Three-spin clusters in a Heisenberg magnet on a graph of five sites and seven bonds

Site i has spin sᵢ and spin vector Sᵢ (ħ = 1). Enclose the lowest eigenvalue E₀ of
  (a) H = S₁·S₂ + S₁·S₃ + S₁·S₄ + 3S₂·S₅ + S₃·S₄ + 2S₃·S₅ + 2S₄·S₅, with all spins 1/2
  (b) H = 2S₁·S₂ + 3S₁·S₃ + 2S₁·S₄ + 2S₂·S₅ + S₃·S₄ + 2S₃·S₅ + 3S₄·S₅, with all spins 1/2
  (c) H = S₁·S₂ + S₁·S₃ + S₁·S₄ + S₂·S₅ − S₃·S₄ + S₃·S₅ + S₄·S₅, with all spins 1/2

Bounds are rounded outwards (lower ones down, upper ones up). Percentages come from the rounded numbers as printed.

(a) Giving each term its own lowest eigenvalue, E₀ ≥ −33/4. On the doublets of three spins ½, the swaps 2Sᵢ·Sⱼ + ½ act as reflections in mirrors 60° apart. So a cluster with couplings u, v, w has the levels −(u + v + w)/4 ± R/2, with R² = u² + v² + w² − uv − uw − vw, and a quartet at (u + v + w)/4. Split H into these parts:
  S₁·S₂ + S₂·S₅ has R² = 1 + 1 − 1 = 1, minimum −1
  S₁·S₃ + S₁·S₄ + S₃·S₄ has R² = 1 + 1 + 1 − 1 − 1 − 1 = 0, minimum −3/4
  S₂·S₅ + S₃·S₅ has R² = 1, minimum −1
  S₂·S₅ + S₄·S₅ has R² = 1, minimum −1
  S₃·S₅ + S₄·S₅ has R² = 1, minimum −1
The shared terms add up: 1 + 1 + 1 = 3 for S₂·S₅; 1 + 1 = 2 for S₃·S₅, S₄·S₅. So E₀ ≥ −19/4 = −4.75.

For an upper bound, take a + 3b + 3c + 4d, where a = (1,3)(2,5), b = (1,2)(3,5), c = (1,3)(4,5), d = (1,4)(2,5) are products of singlets (↑↓ − ↓↑)/√2, with the free spin up. Between two of them, Sᵢ·Sⱼ is −3/4 or 3/4 times the overlap if their bonds link i to j in an odd or even number of steps, and otherwise 0. So
  ⟨a|H|a⟩ = (3/4)(−1 − 3) = −3
  ⟨a|b⟩ = 1/2, ⟨a|H|b⟩ = (3/8)(−1 − 1 − 3 − 2) = −21/8
  ⟨a|c⟩ = 1/2, ⟨a|H|c⟩ = (3/8)(−1 − 3 − 2) = −9/4
  ⟨a|d⟩ = 1/2, ⟨a|H|d⟩ = (3/8)(−1 − 1 − 3 + 1) = −3/2
  ⟨b|H|b⟩ = (3/4)(−1 − 2) = −9/4
  ⟨b|c⟩ = 1/4, ⟨b|H|c⟩ = (3/16)(−1 − 1 − 1 − 3 + 1 − 2 − 2) = −27/16
  ⟨b|d⟩ = 1/4, ⟨b|H|d⟩ = (3/16)(−1 − 1 − 1 − 3 + 1 − 2 − 2) = −27/16
  ⟨c|H|c⟩ = (3/4)(−1 − 2) = −9/4
  ⟨c|d⟩ = 1/4, ⟨c|H|d⟩ = (3/16)(−1 − 1 − 1 − 3 + 1 − 2 − 2) = −27/16
  ⟨d|H|d⟩ = (3/4)(−1 − 3) = −3
and ⟨H⟩ = [−3 + 6·(−21/8) + 6·(−9/4) + 8·(−3/2) + 9·(−9/4) + 18·(−27/16) + 24·(−27/16) + 9·(−9/4) + 24·(−27/16) + 16·(−3)]/[1 + 6·(1/2) + 6·(1/2) + 8·(1/2) + 9 + 18·(1/4) + 24·(1/4) + 9 + 24·(1/4) + 16] = −651/164 ≤ −3.9695.

Hence −4.75 ≤ E₀ ≤ −3.9695, a gap of 20% of the trial energy's depth below the spectrum's mean (at 0). Numerically (uncertified) E₀ ≈ −3.9712, so the lower bound has over 99% of the slack.

(b) Term by term, E₀ ≥ −45/4. Split H into these parts:
  S₁·S₂ + S₁·S₃ has R² = 1, minimum −1
  S₁·S₂ + S₂·S₅ has R² = 1, minimum −1
  2S₁·S₃ + 2S₁·S₄ + S₃·S₄ has R² = 4 + 4 + 1 − 4 − 2 − 2 = 1, minimum −7/4
  S₂·S₅ + S₄·S₅ has R² = 1, minimum −1
  2S₃·S₅ + 2S₄·S₅ has R² = 4 + 4 − 4 = 4, minimum −2
Here 1 + 1 = 2 for S₁·S₂, S₂·S₅; 1 + 2 = 3 for S₁·S₃, S₄·S₅. So E₀ ≥ −27/4 = −6.75.

For an upper bound, take 5a + 3b + 3c, where a = (1,3)(4,5), b = (1,2)(3,5), c = (1,4)(2,5). So
  ⟨a|H|a⟩ = (3/4)(−3 − 3) = −9/2
  ⟨a|b⟩ = 1/4, ⟨a|H|b⟩ = (3/16)(−2 − 3 − 2 − 2 + 1 − 2 − 3) = −39/16
  ⟨a|c⟩ = 1/4, ⟨a|H|c⟩ = (3/16)(−2 − 3 − 2 − 2 + 1 − 2 − 3) = −39/16
  ⟨b|H|b⟩ = (3/4)(−2 − 2) = −3
  ⟨b|c⟩ = 1/4, ⟨b|H|c⟩ = (3/16)(−2 − 3 − 2 − 2 + 1 − 2 − 3) = −39/16
  ⟨c|H|c⟩ = (3/4)(−2 − 2) = −3
and ⟨H⟩ = [25·(−9/2) + 30·(−39/16) + 30·(−39/16) + 9·(−3) + 18·(−39/16) + 9·(−3)]/[25 + 30·(1/4) + 30·(1/4) + 9 + 18·(1/4) + 9] = −5.706.

Hence −6.75 ≤ E₀ ≤ −5.706, a gap of 18% of the trial energy's depth below the spectrum's mean (at 0). Numerically E₀ ≈ −5.7131, so the lower bound has over 99% of the slack.

(c) Term by term, E₀ ≥ −19/4. Split H into these parts:
  S₁·S₂ + S₂·S₅ has R² = 1, minimum −1
  (1/4)S₁·S₃ + (1/4)S₁·S₄ − S₃·S₄ has R² = 1/16 + 1/16 + 1 − 1/16 + 1/4 + 1/4 = 25/16, minimum −1/2
  (3/4)S₁·S₃ + (3/4)S₃·S₅ has R² = 9/16 + 9/16 − 9/16 = 9/16, minimum −3/4
  (3/4)S₁·S₄ + (3/4)S₄·S₅ has R² = 9/16, minimum −3/4
  (1/4)S₃·S₅ + (1/4)S₄·S₅ has R² = 1/16 + 1/16 − 1/16 = 1/16, minimum −1/4
Here 1/4 + 3/4 = 1 for S₁·S₃, S₁·S₄; 3/4 + 1/4 = 1 for S₃·S₅, S₄·S₅. So E₀ ≥ −13/4 = −3.25.

For an upper bound, take the state with
  S₂ + S₃ + S₄ (spin 3/2) and S₁ + S₅ (spin 1) coupled to spin 1/2 up, with scalar product −5/2 and ⟨S₁ᶻ⟩ = ⟨S₅ᶻ⟩ = −1/6, ⟨S₂ᶻ⟩ = ⟨S₃ᶻ⟩ = ⟨S₄ᶻ⟩ = 5/18
In a group of sites at its largest spin p, Sᵢ acts as sᵢ/p times the group's spin, and an inner bond gives sᵢsⱼ. The moments follow from a rule: if spins p and q are coupled to total spin S with Sᶻ = S, the first has the mean z component [S(S+1) + p(p+1) − q(q+1)]/(2S + 2). This gives ⟨H⟩ = −5/12 − 5/12 − 5/12 − 5/12 − 1/4 − 5/12 − 5/12 = −11/4 = −2.75.

Hence −3.25 ≤ E₀ ≤ −2.75, a gap of 18% of the trial energy's depth below the spectrum's mean (at 0). Numerically E₀ ≈ −2.7500, so the lower bound has all of the slack.